Anticommutation bounds for the Kitaev model in a field on a 16-site fragment of the honeycomb lattice

With Pauli matrices X, Y, Z on 16 sites, H is the sum of
XᵢXⱼ on i–j = 1–2, 4–5, 6–7, 8–10, 9–11, 14–15
2YᵢYⱼ on i–j = 3–6, 4–7, 10–13, 11–14, 12–16
ZᵢZⱼ on i–j = 2–3, 6–8, 7–9, 10–11, 12–13
−Zᵢ on every site
Bound its lowest eigenvalue E₀.

Bounds, including those on the stars' eigenvalues, are rounded outwards (lower ones down, upper ones up). Percentages come from the printed bounds.

The 32 terms alone give E₀ ≥ −27×1 − 5×2 = −37. If strings P anticommute in pairs, (Σ cP)² = Σ c². Split H into such groups, and add up their minima:
  X₁X₂ − Z₁ ≥ −√2
  X₄X₅ + 2Y₄Y₇ − Z₄ ≥ −√6
  X₆X₇ + 2Y₃Y₆ + Z₆Z₈ ≥ −√6
  X₈X₁₀ + 2Y₁₀Y₁₃ − Z₁₀ ≥ −√6
  X₉X₁₁ + 2Y₁₁Y₁₄ + Z₁₀Z₁₁ ≥ −√6
  X₁₄X₁₅ − Z₁₅ ≥ −√2
  2Y₁₂Y₁₆ − Z₁₂ ≥ −√5
  the 14 terms left, one by one, ≥ −14
So E₀ ≥ −2×√2 − 4×√6 − √5 − 14×1 ≥ −28.863.

Halving some terms between two groups does better:
  0.5X₁X₂ + Z₂Z₃ ≥ −√1.25
  0.5X₁X₂ − Z₁ ≥ −√1.25
  0.5X₄X₅ + Y₄Y₇ − Z₄ ≥ −1.5
  0.5X₄X₅ − Z₅ ≥ −√1.25
  0.5X₆X₇ + Y₃Y₆ − Z₆ ≥ −1.5
  0.5X₆X₇ + Y₄Y₇ + Z₇Z₉ ≥ −1.5
  0.5X₈X₁₀ + Y₁₀Y₁₃ + Z₁₀Z₁₁ ≥ −1.5
  0.5X₈X₁₀ + Y₁₀Y₁₃ − Z₁₀ ≥ −1.5
  0.5X₉X₁₁ + Y₁₁Y₁₄ − Z₁₁ ≥ −1.5
  0.5X₉X₁₁ − Z₉ ≥ −√1.25
  0.5X₁₄X₁₅ + Y₁₁Y₁₄ − Z₁₄ ≥ −1.5
  0.5X₁₄X₁₅ − Z₁₅ ≥ −√1.25
  Y₃Y₆ + Z₆Z₈ ≥ −√2
  Y₁₂Y₁₆ + Z₁₂Z₁₃ ≥ −√2
  Y₁₂Y₁₆ − Z₁₆ ≥ −√2
  the 6 terms left, one by one, ≥ −6
So E₀ ≥ −5×√1.25 − 7×1.5 − 3×√2 − 6×1 ≥ −26.333.

Or split H into stars, each with the field on a site and half of each of its bonds. Their lowest eigenvalues are at least −1.119 for {1,5,15}, −1.582 for {2,8,9}, −1.803 for {3,12,13}, −1.5 for {4,14}, −1.871 for {6,7,10,11} and −1.415 for {16}, so E₀ ≥ −25.411.

From above, take a stabilizer state with Z₁ = Z₂ = Z₅ = Z₈ = Z₉ = Z₁₀ = Z₁₃ = Z₁₅ = +1 and Y₃Y₆ = Y₄Y₇ = Y₁₁Y₁₄ = Y₁₂Y₁₆ = −1. The other 20 terms average 0, as each anticommutes with one of these (X₁X₂ with Z₁, X₄X₅ with Z₅, X₆X₇ with Y₃Y₆, X₈X₁₀ with Z₈, X₉X₁₁ with Z₉, X₁₄X₁₅ with Z₁₅, Y₁₀Y₁₃ with Z₁₀, Z₂Z₃ with Y₃Y₆, …). So E₀ ≤ −4×2 − 8×1 = −16.

A Lanczos vector on 65,536 states certifies E₀ ≤ −19.30366. Relative to that upper bound, the groups are 36% off, the stars 32% and the stabilizer state 17%. A moment bound minimizes ⟨H⟩ requiring only ⟨O†O⟩ ≥ 0, for O in the span of 1 and:
  the 48 single Paulis (178 moments after symmetry): E₀ ≥ −24.248, 26% off
  the 32 terms, knowing only which anticommute (Lovász): E₀ ≥ −25.183, 30% off
  the terms, with their true products (471 moments): E₀ ≥ −19.937, 3.3% off
  + all strings on a site or bond (1622 moments, 2 s): E₀ ≥ −19.387, 0.43% off
  + products of touching terms (2070 moments, 3 s): E₀ ≥ −19.324, 0.11% off

Uncertified means of each type of term:
term | Lovász | last relaxation | a ground state
XX | −0.353 | −0.394 | −0.388
YY | −0.543 | −0.799 | −0.801
ZZ | −0.830 | 0.108 | 0.123
Z | 0.843 | 0.594 | 0.599